Replacing the long-range repulsion in a 12-dot piece of the square lattice by a short-range lower bound

The dots, with one orbital each, lie on a square grid:

 1   2   3
 4   5   6
     7   8   9
        10  11  12

The 15 nearest-neighbour bonds are 1–2–3, 4–5–6, 7–8–9, 10–11–12, 1–4, 2–5, 3–6, 5–7, 6–8, 8–10 and 9–11. The Hamiltonian is H = −t Σ hᵢⱼ + U Σ nᵢ↑nᵢ↓ + Σ Vᵢⱼnᵢnⱼ, where hᵢⱼ = Σσ (c†ᵢσ cⱼσ + h.c.) hops along a bond. Here t = 1 and U = 20, so energies are in units of t. The last sum has each pair of dots once. At r spacings apart, Vᵢⱼ is 6/r rounded to 0.01.

E₀ is the lowest energy of this finite extended Hubbard model with three electrons. How much of the repulsion can a short-range model keep, while staying below it as an operator?

Bounds are rounded outwards (lower ones down, upper ones up), and the uniform repulsion W is rounded down. Errors come from the printed numbers.

Up to one-body terms the repulsion is ½Σᵢⱼ Vᵢⱼnᵢnⱼ, with Vᵢᵢ = U. Some of its rows are:
dot 1: 20.00, 6.00, 3.00, 6.00, 4.24, 2.68, 2.68, 2.12, 1.66, 1.66, 1.41, 1.20
dot 2: 6.00, 20.00, 6.00, 4.24, 6.00, 4.24, 3.00, 2.68, 2.12, 1.90, 1.66, 1.41
dot 3: 3.00, 6.00, 20.00, 2.68, 4.24, 6.00, 2.68, 3.00, 2.68, 2.00, 1.90, 1.66
dot 4: 6.00, 4.24, 2.68, 20.00, 6.00, 3.00, 4.24, 2.68, 1.90, 2.12, 1.66, 1.34
dot 5: 4.24, 6.00, 4.24, 6.00, 20.00, 6.00, 6.00, 4.24, 2.68, 2.68, 2.12, 1.66
dot 6: 2.68, 4.24, 6.00, 3.00, 6.00, 20.00, 4.24, 6.00, 4.24, 3.00, 2.68, 2.12

Put xᵢ = nᵢ − ρᵢ, with ρ = (0.45, 0.23, 0.24, 0.27, 0.17, 0.25, 0.14, 0.2, 0.07, 0.1, 0.37, 0.51) rounded from the density of H's numerical ground state, so that Σxᵢ = 0; all eigenvalues below are on such neutral vectors. If V − W is positive semidefinite on them, dropping ½x·(V − W)x can only lower the energy. This is Onsager's argument, and it leaves the repulsion W and a one-body potential. The simpler model's ground state, tried in the full H, also gives an upper bound. A uniform on-site W can be as large as V's least eigenvalue, 11.392, whose charge pattern is (0.22, −0.39, 0.31, −0.20, 0.50, −0.43, −0.24, 0.37, −0.10, −0.11, 0.07, 0.01). With W = 11.39, the dropped term's mean in H's numerical ground state is spread over V's eigenvectors as follows.

eigenvalue v | ⟨x²⟩ along it | ½(v − 11.39)⟨x²⟩
11.392 | 0.2199 | 0.0002
11.979 | 0.2108 | 0.062
12.763 | 0.3257 | 0.224
13.686 | 0.2134 | 0.245
14.069 | 0.2351 | 0.315
14.312 | 0.2888 | 0.422
15.850 | 0.1231 | 0.275
16.614 | 0.1915 | 0.500
20.246 | 0.1278 | 0.566
21.199 | 0.0817 | 0.401
29.629 | 0.0381 | 0.347

A small semidefinite program then chooses, for each of three ranges, a W that is positive semidefinite on neutral vectors and makes that mean nearly least, and V − W ⪰ 0 is checked exactly after rounding. The longest-ranged W is not shown. The table has each entry where some W isn't 0.

dot or pair | V | W on-site | W up to one bond
1 | 20.00 | 12.43 | 16.51
2 | 20.00 | 10.83 | 13.62
3 | 20.00 | 12.13 | 16.37
4 | 20.00 | 13.23 | 15.54
5 | 20.00 | 9.45 | 13.86
6 | 20.00 | 11.92 | 14.56
7 | 20.00 | 13.69 | 13.04
8 | 20.00 | 10.33 | 14.13
9 | 20.00 | 13.59 | 13.12
10 | 20.00 | 12.70 | 15.06
11 | 20.00 | 11.08 | 14.90
12 | 20.00 | 15.61 | 17.05
1–2 | 6.00 | 0 | 1.56
1–4 | 6.00 | 0 | 2.51
2–3 | 6.00 | 0 | 1.77
2–5 | 6.00 | 0 | 0.53
3–6 | 6.00 | 0 | 2.23
4–5 | 6.00 | 0 | 1.28
5–6 | 6.00 | 0 | 1.21
5–7 | 6.00 | 0 | 1.01
6–8 | 6.00 | 0 | 1.57
7–8 | 6.00 | 0 | 0.99
8–9 | 6.00 | 0 | 1.36
8–10 | 6.00 | 0 | 1.53
9–11 | 6.00 | 0 | 0.77
10–11 | 6.00 | 0 | 1.70
11–12 | 6.00 | 0 | 2.41

Each interacting model's energy is certified by Cholesky factorization in every spin sector, in about 0.06 s. The best determinant found gives 1.752, which is 0.345 above the last row's upper bound. Errors are measured from that bound, as shares of this correlation energy.

W | largest eigenvalue of V − W | dropped term's mean in H's state | Σ⟨nᵢ↑nᵢ↓⟩ in the simpler model | E₀ ≥ | E₀ ≤ | lower bound's error
none (Hartree) | 29.63 | 15.065 | 0.50 | −20.152 | 15.789 | 6249%
uniform on-site | 18.24 | 3.357 | 0.01 | −2.796 | 2.975 | 1218%
on-site | 17.54 | 2.440 | 0.02 | −1.692 | 2.562 | 898%
up to one bond | 11.61 | 0.902 | 0.005 | 0.363 | 1.616 | 303%
up to two bonds | 6.39 | 0.270 | 0.003 | 1.110 | 1.445 | 86%
all of V | 0.00 | 0.000 | 0.003 | 1.406 | 1.407 | –

Cutting V off in the fluctuations x, while keeping the one-body potential, isn't safe. Taking U alone or U and the bonds' Vᵢⱼ as W leaves least eigenvalues of −8.61 and −7.64 in V − W, and gives energies of about 6.302 and 2.236, both above E₀.